Weighted Anderson clusters for a spin-½ Heisenberg strip with four sites, one triangle, one square and one pendant spin per cell

Each cell n ∈ ℤ has spins aₙ, bₙ, cₙ and dₙ of length ½ (ħ = 1), and

H = Σₙ [0.25 (aₙ·bₙ + aₙ·cₙ + aₙ·aₙ₊₁) + bₙ·aₙ₊₁ + cₙ·dₙ + cₙ·bₙ₊₁].

Bound the ground-state energy per cell, e, by sharing each coupling among its copies in a finite cluster, equally and then optimally.

Gaps come from the printed, rounded bounds.

If the translates of K add up to H, then e is at least K's lowest level. All bounds are verified and rounded outwards. On the consecutive sites a₁, b₁, c₁, d₁, a₂, b₂ (written a₁…b₂), equal shares give

K = (1/8) (a₁·b₁ + a₂·b₂) + (1/4) (a₁·c₁ + a₁·a₂) + b₁·a₂ + c₁·d₁ + c₁·b₂.

The sectors of K begin at −1.689 for total spin 0 (5 multiplets), −1.78805 for 1 (9), −0.668 for 2 (5) and 0.9375 for 3 (1). So e ≥ −1.789.

The lowest multiplet has ⟨a₁·b₁⟩ = 0.07 and ⟨a₂·b₂⟩ = −0.05. To first order, moving part of a positive coupling to a copy with a higher mean raises the level. Optimizing and rounding gives

K = 0.25 a₁·b₁ + 0.25 a₁·c₁ + 0.25 a₁·a₂ + b₁·a₂ + c₁·d₁ + c₁·b₂.

The sectors of K begin at −1.6875 for total spin 0, −(17 + 2√33)/16 ≈ −1.781 for 1, −0.657 for 2 and 0.9375 for 3. So e ≥ −1.781.

Matrix-product states of bond dimension χ give e ≤ −1.224 (χ = 2), −1.544 (χ = 4), −1.6221 (χ = 8), −1.6231 (χ = 16) and −1.6233 (χ = 32 to 48). For 13 of the 28 clusters tried, picked by their results, the table has the lower bound with equal shares, that level's total spin, and the bound with optimized shares. A gap is the distance to −1.6233 as a fraction of |e| ≈ 1.6233.

cluster | spins | states | equal shares | total spin | gap | optimized | gap | time
a₁…b₂ | 6 | 64 | −1.789 | 1 | 10% | −1.781 | 9.7% | 0.01 s
c₁…a₃ | 7 | 128 | −1.695 | ½ | 4.4% | −1.691 | 4.2% | 0.02 s
c₁…b₃ | 8 | 256 | −1.713 | 1 | 5.5% | −1.648 | 1.5% | 0.04 s
a₁…a₃ | 9 | 512 | −1.761 | ½ | 8.5% | −1.6307 | 0.46% | 0.09 s
b₁…b₃ | 9 | 512 | −1.708 | ½ | 5.2% | −1.643 | 1.2% | 0.07 s
c₁…c₃ | 9 | 512 | −1.695 | 3/2 | 4.4% | −1.635 | 0.72% | 0.07 s
d₁…d₃ | 9 | 512 | −1.952 | degenerate | 20% | −1.764 | 8.7% | 0.1 s
a₁…b₃ | 10 | 1024 | −1.697 | 1 | 4.5% | −1.6307 | 0.46% | 0.2 s
a₁…c₃ | 11 | 2048 | −1.698 | 3/2 | 4.6% | −1.6260 | 0.17% | 0.5 s
c₁…a₄ | 11 | 2048 | −1.660 | ½ | 2.3% | −1.6284 | 0.31% | 0.2 s
a₁…d₃ | 12 | 4096 | −1.763 | 1 | 8.6% | −1.6257 | 0.15% | 1 s
a₁…a₄ | 13 | 8192 | −1.695 | ½ | 4.4% | −1.6250 | 0.10% | 2 s
a₁…b₄ | 14 | 16384 | −1.675 | 0 | 3.2% | −1.6250 | 0.10% | 4 s

So −1.6250 ≤ e ≤ −1.6233. The lower bound comes from the row a₁…a₄, by a separate certificate that is not printed. Optimized, c₁…b₃ already beats the −1.660 of eleven spins with equal shares. The cluster d₁…d₃, which cuts a₁·a₂, b₁·a₂, c₁·d₁, c₁·b₂ on the left and a₃·a₄, b₃·a₄, c₃·b₄ on the right, leaves an optimized gap of 0.1407, which is 19 times the 0.0074 of a₁…a₃, which cuts a₀·a₁, b₀·a₁, c₀·b₁ on the left and a₃·b₃, a₃·c₃, a₃·a₄, c₂·b₃ on the right. On a₁…c₃ optimizing gains 0.0720. With the rest kept equal, reweighting aₙ·bₙ, aₙ·cₙ and aₙ·aₙ₊₁ alone recovers 11% of the unrounded gain; bₙ·aₙ₊₁, cₙ·dₙ and cₙ·bₙ₊₁ alone, 73% (separate gains need not add up).

On a₁…b₄, the rounded shares below, listed from left to right, prove e ≥ −1.6258. This cluster's −1.6250 in the table above uses the shares before rounding. At the optimum, some state of the lowest level gives all copies of a term one mean. The means are uncertified.

term | copies' means at equal shares | new shares | common mean at the optimum | trial state
aₙ·bₙ | 0.03, 0.01, 0.02, −0.07 | 0, 0.18, 0.07, 0 | −0.0005 | 0.0001
aₙ·cₙ | −0.13, −0.05, −0.07 | 0.14, 0, 0.11 | −0.066 | −0.053
aₙ·aₙ₊₁ | −0.03, −0.02, −0.03 | 0, 0.17, 0.08 | −0.008 | −0.008
bₙ·aₙ₊₁ | −0.74, −0.67, −0.67 | 0, 0.99, 0.01 | −0.676 | −0.678
cₙ·dₙ | −0.66, −0.68, −0.50 | 0.95, 0.02, 0.03 | −0.675 | −0.678
cₙ·bₙ₊₁ | −0.26, −0.25, −0.49 | 0.97, 0.02, 0.01 | −0.255 | −0.252

Periodic rings have the uncertified energies per cell −1.6242 for 3 cells (inside [−1.6250, −1.6233]) and −1.6244 for 4 (inside).

With coupling J on bₙ·aₙ₊₁, cₙ·dₙ and cₙ·bₙ₊₁, the cluster a₁…b₂ has these rounded best shares. The upper bounds use χ ≤ 16.

J | equal-share bound | shares of aₙ·bₙ | e ≥ | e ≤
0.25 | −0.544 | 0.25, 0 | −0.5 | −0.448
0.5 | −0.934 | 0.25, 0 | −0.917 | −0.823
1.5 | −2.657 | 0.25, 0 | −2.653 | −2.428
2 | −3.530 | 0.25, 0 | −3.526 | −3.235